A particle on a graph of eight sites and ten bonds with four leads

A particle hops with amplitude −1 along the bonds 1–2, 2–3, 2–4, 2–5, 3–4, 3–5, 3–6, 4–5, 4–7, 5–8, and along semi-infinite chains: one at site 1, one at site 3 and two at site 5. The graph's sites have energies ε, and the chains' sites 0. Is the bottom of the spectrum, E₀, a bound state below the band edge −2?
  (a) ε = (1, 0, 0, 0, 0, 1, 0, 1)
  (b) ε = (0, 0, 0, −1, −1, 0, 0, 1)
  (c) ε = (0, 0, 0, 1, 1, −1, −1, 0)
  (d) ε = (2, 2, 2, 1, 1, 2, 2, 0)

Bounds are rounded outwards (lower ones down, upper ones up). Percentages come from the rounded numbers as printed.

(a) No hopping is positive, so for any positive ψ, H minus the ratios Hψ/ψ is a sum of squares. The least ratio is therefore a lower bound, even if ψ is not normalizable. Let ψ change by a factor x with each step out along a chain, where the ratio is then −x − 1/x. With x = 1/3 and ψ = (5, 17, 18, 17, 20, 4, 5, 5), Hψ on the graph is
  5 − 17 − 5/3 = −41/3, −5 − 18 − 17 − 20 = −60, −17 − 17 − 20 − 4 − 6 = −64, −17 − 18 − 20 − 5 = −60, −17 − 18 − 17 − 5 − 40/3 = −211/3, 4 − 18 = −14, −17, 5 − 20 = −15
The least ratio is −32/9 there and −10/3 outside, so E₀ ≥ −32/9 ≥ −3.5556.

For an upper bound, take x = 1/3 and ψ = (2, 8, 8, 8, 9, 2, 2, 2). A chain at site i has the amplitudes ψᵢx, ψᵢx², …, which add ψᵢ²x²/(1 − x²) to the squared norm and −2ψᵢ²x/(1 − x²) to the energy. Over the chains Σψᵢ² = 230, so ⟨H⟩ = [−2(16 + 64 + 64 + 72 + 64 + 72 + 16 + 72 + 16 + 18) + 4 + 4 + 4 − 230·(3/4)]/[289 + 230·(1/8)] = −4434/1271 ≤ −3.4885. As that is below −2, the particle binds.

Hence −3.5556 ≤ E₀ ≤ −3.4885, a gap of 4.5% of the trial state's binding energy (3.4885 − 2 = 1.4885). Numerically (uncertified) E₀ ≈ −3.4938, so the lower bound has 92% of the slack.

(b) With x = 3/11 and ψ = (4, 15, 16, 19, 22, 4, 5, 5), Hψ is
  −15 − 12/11 = −177/11, −4 − 16 − 19 − 22 = −61, −15 − 19 − 22 − 4 − 48/11 = −708/11, −19 − 15 − 16 − 22 − 5 = −77, −22 − 15 − 16 − 19 − 5 − 12 = −89, −16, −19, 5 − 22 = −17
The least ratio is −61/15 there and −130/33 outside, so E₀ ≥ −61/15 ≥ −4.0667.

For an upper bound, take x = 1/4 and ψ = (1, 4, 4, 5, 6, 1, 1, 1). Over the chains Σψᵢ² = 89, so ⟨H⟩ = [−2(4 + 16 + 20 + 24 + 20 + 24 + 4 + 30 + 5 + 6) − 25 − 36 + 1 − 89·(8/15)]/[97 + 89·(1/15)] = −3101/772 ≤ −4.0168. As that is below −2, the particle binds.

Hence −4.0667 ≤ E₀ ≤ −4.0168, a gap of 2.5% of the trial state's binding energy (4.0168 − 2 = 2.0168). Numerically E₀ ≈ −4.0257, so the lower bound has 82% of the slack.

(c) With x = 4/11 and ψ = (6, 16, 18, 13, 15, 8, 6, 5), Hψ is
  −16 − 24/11 = −200/11, −6 − 18 − 13 − 15 = −52, −16 − 13 − 15 − 8 − 72/11 = −644/11, 13 − 16 − 18 − 15 − 6 = −42, 15 − 16 − 18 − 13 − 5 − 120/11 = −527/11, −8 − 18 = −26, −6 − 13 = −19, −15
The least ratio is −322/99 there and −137/44 outside, so E₀ ≥ −322/99 ≥ −3.2526.

For an upper bound, take x = 1/3 and ψ = (2, 6, 7, 5, 6, 3, 2, 2). Over the chains Σψᵢ² = 125, so ⟨H⟩ = [−2(12 + 42 + 30 + 36 + 35 + 42 + 21 + 30 + 10 + 12) + 25 + 36 − 9 − 4 − 125·(3/4)]/[167 + 125·(1/8)] = −1562/487 ≤ −3.2073. As that is below −2, the particle binds.

Hence −3.2526 ≤ E₀ ≤ −3.2073, a gap of 3.8% of the trial state's binding energy (3.2073 − 2 = 1.2073). Numerically E₀ ≈ −3.2125, so the lower bound has 89% of the slack.

(d) With x = 6/11 and ψ = (5, 17, 19, 21, 30, 5, 5, 13), Hψ is
  10 − 17 − 30/11 = −107/11, 34 − 5 − 19 − 21 − 30 = −41, 38 − 17 − 21 − 30 − 5 − 114/11 = −499/11, 21 − 17 − 19 − 30 − 5 = −50, 30 − 17 − 19 − 21 − 13 − 360/11 = −800/11, 10 − 19 = −9, 10 − 21 = −11, −30
The least ratio is −80/33 there and −157/66 outside, so E₀ ≥ −80/33 ≥ −2.4243.

For an upper bound, take x = 1/2 and ψ = (1, 4, 4, 5, 7, 1, 1, 3). Over the chains Σψᵢ² = 115, so ⟨H⟩ = [−2(4 + 16 + 20 + 28 + 20 + 28 + 4 + 35 + 5 + 21) + 2 + 32 + 32 + 25 + 49 + 2 + 2 − 115·(4/3)]/[118 + 115·(1/3)] = −1114/469 ≤ −2.3752. As that is below −2, the particle binds.

Hence −2.4243 ≤ E₀ ≤ −2.3752, a gap of 13% of the trial state's binding energy (2.3752 − 2 = 0.3752). Numerically E₀ ≈ −2.3841, so the lower bound has 82% of the slack.